The mixture A₅B₂C in a three-dimensional trap, with Gaussian forces

Five bosons A of mass 1, two bosons B of mass 6 and one particle C of mass 1 move in ℝ³, each with p²/2m + ½mx² (ħ = ω = 1). A pair at distance r has V = −exp(−r²) for AA, V = 2 exp(−r²) for AB, V = −1.5 exp(−r²) for AC, V = −0.5 exp(−r²) for BB and V = −1.5 exp(−r²) for BC. E is the ground-state energy.

Bounds, including those on the pairs' levels, are rounded outwards (lower ones down, upper ones up). The gap and percentages come from the printed numbers.

The total mass is 5 + 12 + 1 = 18. Post's identity makes H − 3/2 a sum of pair terms ½wp² + ½kr² + V, with k = mm′/18 and w = (m + m′)²/(18mm′). Bazley's projection certifies their levels.
pair | number | k | w | √(wk) | first order | level ≥
AA | 10 | 1/18 | 2/9 | 0.1111 | 0.1667 − 0.1925 | −0.2002
AB | 10 | 1/3 | 49/108 | 0.38889 | 0.5833 + 0.6271 | 0.9867
AC | 5 | 1/18 | 2/9 | 0.1111 | 0.1667 − 0.2887 | −0.4796
BB | 1 | 2 | 2/9 | 0.66667 | 1.0000 − 0.3248 | 0.6679
BC | 2 | 1/3 | 49/108 | 0.38889 | 0.5833 − 0.4703 | −0.0335
So E ≥ 1.5 − 10 × 0.2002 + 10 × 0.9867 − 5 × 0.4796 + 0.6679 − 2 × 0.0335 = 7.5679.

The internal kinetic energy of A₅ and B₂ can be reshared, since any normalized mix of pᵢ − P/N, pⱼ − P′/N′ and two species' relative momentum is conjugate to r, with P and P′ their total momenta. A share s from N bosons of total mass M gives like pairs w = 4s/M, and n unlike pairs √w = Σ√(s(N − 1)²/Mn) + √((M + M′)²/18MM′n). A gives 0.62 (was 5/18) to AA, 0.12 (was 2/3) to AB and 0.26 (was 1/18) to AC; B gives 0.11 (was 5/18) to AB, 0.72 (was 2/3) to BB and 0.17 (was 1/18) to BC (0.80 s to optimize).
pair | w, rounded down | √(wk) | first order | level ≥
AA | 0.62 × 4/5 ≥ 0.49600 | 0.1660 | 0.2490 − 0.1256 | 0.0363
AB | [√(0.12 × 8/25) + √(0.11 × 1/120) + √(289/10800)]² ≥ 0.15195 | 0.22506 | 0.3376 + 0.9225 | 0.8197
AC | [√(0.26 × 16/25) + √(2/25)]² ≥ 0.47715 | 0.1628 | 0.2442 − 0.1925 | −0.1605
BB | 0.72 × 1/3 ≥ 0.24000 | 0.6928 | 1.0392 − 0.3200 | 0.7119
BC | [√(0.17 × 1/24) + √(169/432)]² ≥ 0.50356 | 0.409699 | 0.6145 − 0.4507 | 0.0255
Now E ≥ 1.5 + 10 × 0.0363 + 10 × 0.8197 − 5 × 0.1605 + 0.7119 + 2 × 0.0255 = 10.0204.

From above take exp(−½Σar²), with a = 0.17 for AA, 0.08 for AB, 0.17 for AC, 2.5 for BB and 0.54 for BC. A pair has ⟨r²⟩ = (3/2)R and ⟨exp(−r²)⟩ = (1 + R)^(−3/2), where R is its resistance in a network of conductances a. Modes within A have stiffness 5 × 0.17 + 2 × 0.08 + 1 × 0.17 = 1.18 and within B have stiffness 5 × 0.08 + 2 × 2.5 + 1 × 0.54 = 5.94. Energies are rounded up.
pair | R | (3/4)a(1/m + 1/m′) | (3/4)kR | ⟨V⟩ | all such pairs
AA | 2/1.18 ≈ 1.695 | 0.2550 | 0.0707 | −0.2260 | 0.9970
AB | (4/5)/1.18 + (1/2)/5.94 + 1/1.2756 ≈ 1.5461 | 0.0700 | 0.3866 | 0.4923 | 9.4890
AC | (4/5)/1.18 + 1/1.3096 ≈ 1.4416 | 0.2550 | 0.0601 | −0.3931 | −0.3900
BB | 2/5.94 ≈ 0.3367 | 0.6250 | 0.5051 | −0.3235 | 0.8066
BC | (1/2)/5.94 + 1/1.492 ≈ 0.7544 | 0.4725 | 0.1886 | −0.6455 | 0.0312
With the centre of mass, E ≤ 12.4338.

So 10.0204 ≤ E ≤ 12.4338. The gap 2.4134 is 22% of the trial state's Σ|⟨V⟩| = 10.8, and resharing closed 50% of Post's. Gaussians of the unrounded widths overshoot the reshared levels by totals of 0.2788 for AA, 1.3291 for AB, 0.3787 for AC, 0.0043 for BB and 0.0365 for BC, leaving 0.3860 for the trial state's extra kinetic energy and rounding. Whether E is above the free 12 stays open.

Changing only AB gives:
V for AB | A's share to AB | Post | reshared | upper
−2 exp(−r²) | 0.502 | −5.242 | −4.710 | −4.183
exp(−r²) | 0.1 | 6.035 | 8.502 | 9.598
4 exp(−r²) | 0.15 | 9.268 | 11.526 | 16.431